A sum of squares for a Heisenberg magnet on a strip of three triangles

Site i has spin sᵢ and spin vector Sᵢ (ħ = 1). Enclose the lowest eigenvalue E₀ of
  (a) H = S₁·S₂ + S₁·S₃ + S₂·S₃ + S₂·S₄ + S₃·S₄ + S₃·S₅ + S₄·S₅, with all spins 1/2
  (b) H = 3S₁·S₂ + S₁·S₃ + 2S₂·S₃ + S₂·S₄ + 2S₃·S₄ + S₃·S₅ + 3S₄·S₅, with all spins 1/2

Bounds are rounded outwards (lower ones down, upper ones up). Percentages come from the rounded numbers as printed.

(a) The aim is to write the energy as a constant plus squares A†A, whose means cannot be negative. Write [i j] for 4Sᵢ·Sⱼ. For spins ½, [i j]² = 3 − 2[i j] and [i j][j k] + [j k][i j] = 2[i k]. H is unchanged by the site permutation (1 5)(2 4). Average the ground state over the group that this generates, and write ≃ between operators that then have equal means. Let K = 4H ≃ 2[1 2] + 2[1 3] + 2[2 3] + [2 4], and take
  A₁ = 2[1 2] − 4[1 5] + 2[2 3] − 5[2 5] − 2[3 5] − 2[4 5]
    A₁² = 171 + 32[1 2] − 74[2 5] + 24[1 3] − 52[1 5] − 8[1 2][3 5] − 8[1 2][4 5] − 16[1 5][2 3] + 16[1 4] + 12[2 3] − 28[3 5] − 8[2 3][4 5] + 20[2 4] + 8[3 4] − 8[4 5] ≃ 171 + 24[1 2] − 58[1 4] − 4[1 3] − 52[1 5] − 8[1 2][3 5] − 8[1 2][4 5] − 16[1 5][2 3] + 20[2 3] − 8[1 2][3 4] + 20[2 4]
  A₂ = 10 + 2[1 3] + [1 5] + [2 3] + 3[3 4] + 3[3 5] + [4 5]
    A₂² = 175 + 38[1 3] + 30[1 5] + 18[2 3] + 48[3 4] + 52[3 5] + 36[4 5] + 4[1 2] + 14[1 4] + 4[1 3][4 5] + 2[1 5][2 3] + 6[1 5][3 4] + 6[2 4] + 6[2 5] + 2[2 3][4 5] ≃ 175 + 90[1 3] + 30[1 5] + 66[2 3] + 40[1 2] + 20[1 4] + 4[1 2][3 5] + 8[1 5][2 3] + 6[2 4] + 2[1 2][3 4]
  A₃ = 12 + 2[1 2] + 3[2 4] + [3 4] + 2[4 5]
    A₃² = 198 + 40[1 2] + 54[2 4] + 22[3 4] + 40[4 5] + 12[1 4] + 4[1 2][3 4] + 8[1 2][4 5] + 6[2 3] + 12[2 5] + 4[3 5] ≃ 198 + 80[1 2] + 54[2 4] + 28[2 3] + 24[1 4] + 4[1 2][3 4] + 8[1 2][4 5] + 4[1 3]
Let W = A₁² + 2A₂² + A₃², and compare it with the energy term by term:
operator | coefficient in W | in 90K
[1 2] | 24 + 2·40 + 80 = 184 | 180
[1 3] | −4 + 2·90 + 4 = 180 | 180
[2 3] | 20 + 2·66 + 28 = 180 | 180
[2 4] | 20 + 2·6 + 54 = 86 | 90
[1 4] | −58 + 2·20 + 24 = 6 | 0
[1 5] | −52 + 2·30 = 8 | 0
[1 2][3 5] | −8 + 2·4 = 0 | 0
[1 2][4 5] | −8 + 8 = 0 | 0
[1 5][2 3] | −16 + 2·8 = 0 | 0
[1 2][3 4] | −8 + 2·2 + 4 = 0 | 0
1 | 171 + 2·175 + 198 = 719 | 0
So 90K ≃ W − 719 − 4[1 2] + 4[2 4] − 6[1 4] − 8[1 5]. As ⟨W⟩ ≥ 0 and each bracket is −3 or 1, 4E₀ ≥ (−719 − 4 − 12 − 6 − 8)/90 = −749/90 ≥ −8.3223.

For an upper bound, take 3a + 2b − 3c − 2d, where a = (1,2)(3,4), b = (1,3)(2,4), c = (2,3)(4,5), d = (2,4)(3,5) are products of singlets (↑↓ − ↓↑)/√2, with the free spin up. Between two of them, Sᵢ·Sⱼ is −3/4 or 3/4 times the overlap if their bonds link i to j in an odd or even number of steps, and otherwise 0. So
  ⟨a|H|a⟩ = (3/4)(−1 − 1) = −3/2
  ⟨a|b⟩ = 1/2, ⟨a|H|b⟩ = (3/8)(−1 − 1 + 1 − 1 − 1) = −9/8
  ⟨a|c⟩ = 1/4, ⟨a|H|c⟩ = (3/16)(−1 + 1 − 1 + 1 − 1 + 1 − 1) = −3/16
  ⟨a|d⟩ = −1/4, ⟨a|H|d⟩ = (−3/16)(−1 − 1 + 1 − 1 − 1 − 1 + 1) = 9/16
  ⟨b|H|b⟩ = (3/4)(−1 − 1) = −3/2
  ⟨b|c⟩ = −1/4, ⟨b|H|c⟩ = (−3/16)(1 − 1 − 1 − 1 + 1 − 1 − 1) = 9/16
  ⟨b|d⟩ = −1/2, ⟨b|H|d⟩ = (−3/8)(−1 − 1 − 1) = 9/8
  ⟨c|H|c⟩ = (3/4)(−1 − 1) = −3/2
  ⟨c|d⟩ = 1/2, ⟨c|H|d⟩ = (3/8)(−1 − 1 + 1 − 1 − 1) = −9/8
  ⟨d|H|d⟩ = (3/4)(−1 − 1) = −3/2
and ⟨H⟩ = [9·(−3/2) + 12·(−9/8) − 18·(−3/16) − 12·(9/16) + 4·(−3/2) − 12·(9/16) − 8·(9/8) + 9·(−3/2) + 12·(−9/8) + 4·(−3/2)]/[9 + 12·(1/2) − 18·(1/4) − 12·(−1/4) + 4 − 12·(−1/4) − 8·(−1/2) + 9 + 12·(1/2) + 4] = −227/116 ≤ −1.9568.

Hence −2.0806 ≤ E₀ ≤ −1.9568, a gap of 6.3% of the trial energy's depth below the spectrum's mean (at 0). Numerically (uncertified) E₀ ≈ −1.9571, so the lower bound has over 99% of the slack.

(b) Average as before. Let K = 4H ≃ 6[1 2] + 2[1 3] + 4[2 3] + [2 4], and take
  A₁ = 6 + 2[1 2] + 5[1 3] + 4[2 3]
    A₁² = 171 + 56[1 2] + 26[1 3] + 36[2 3]
  A₂ = 10 + 3[1 2] + 2[2 3] + [2 4]
    A₂² = 142 + 42[1 2] + 32[2 3] + 18[2 4] + 12[1 3] + 6[1 4] + 4[3 4] ≃ 142 + 42[1 2] + 36[2 3] + 18[2 4] + 12[1 3] + 6[1 4]
Let W = A₁² + A₂²:
operator | in W | in 18K
[1 2] | 56 + 42 = 98 | 108
[1 3] | 26 + 12 = 38 | 36
[2 3] | 36 + 36 = 72 | 72
[2 4] | 18 | 18
[1 4] | 6 | 0
1 | 171 + 142 = 313 | 0
So 18K ≃ W − 313 + 10[1 2] − 2[1 3] − 6[1 4]. Thus 4E₀ ≥ (−313 − 30 − 2 − 6)/18 = −39/2 = −19.5.

For an upper bound, take −a + 3b − c, where a = (1,2)(3,4), b = (1,2)(4,5), c = (2,3)(4,5). So
  ⟨a|H|a⟩ = (3/4)(−3 − 2) = −15/4
  ⟨a|b⟩ = −1/2, ⟨a|H|b⟩ = (−3/8)(−3 − 2 + 1 − 3) = 21/8
  ⟨a|c⟩ = 1/4, ⟨a|H|c⟩ = (3/16)(−3 + 1 − 2 + 1 − 2 + 1 − 3) = −21/16
  ⟨b|H|b⟩ = (3/4)(−3 − 3) = −9/2
  ⟨b|c⟩ = −1/2, ⟨b|H|c⟩ = (−3/8)(−3 + 1 − 2 − 3) = 21/8
  ⟨c|H|c⟩ = (3/4)(−2 − 3) = −15/4
and ⟨H⟩ = [−15/4 − 6·(21/8) + 2·(−21/16) + 9·(−9/2) − 6·(21/8) − 15/4]/[1 − 6·(−1/2) + 2·(1/4) + 9 − 6·(−1/2) + 1] = −657/140 ≤ −4.6928.

Hence −4.875 ≤ E₀ ≤ −4.6928, a gap of 3.9% of the trial energy's depth below the spectrum's mean (at 0). Numerically E₀ ≈ −4.7098, so the lower bound has 91% of the slack.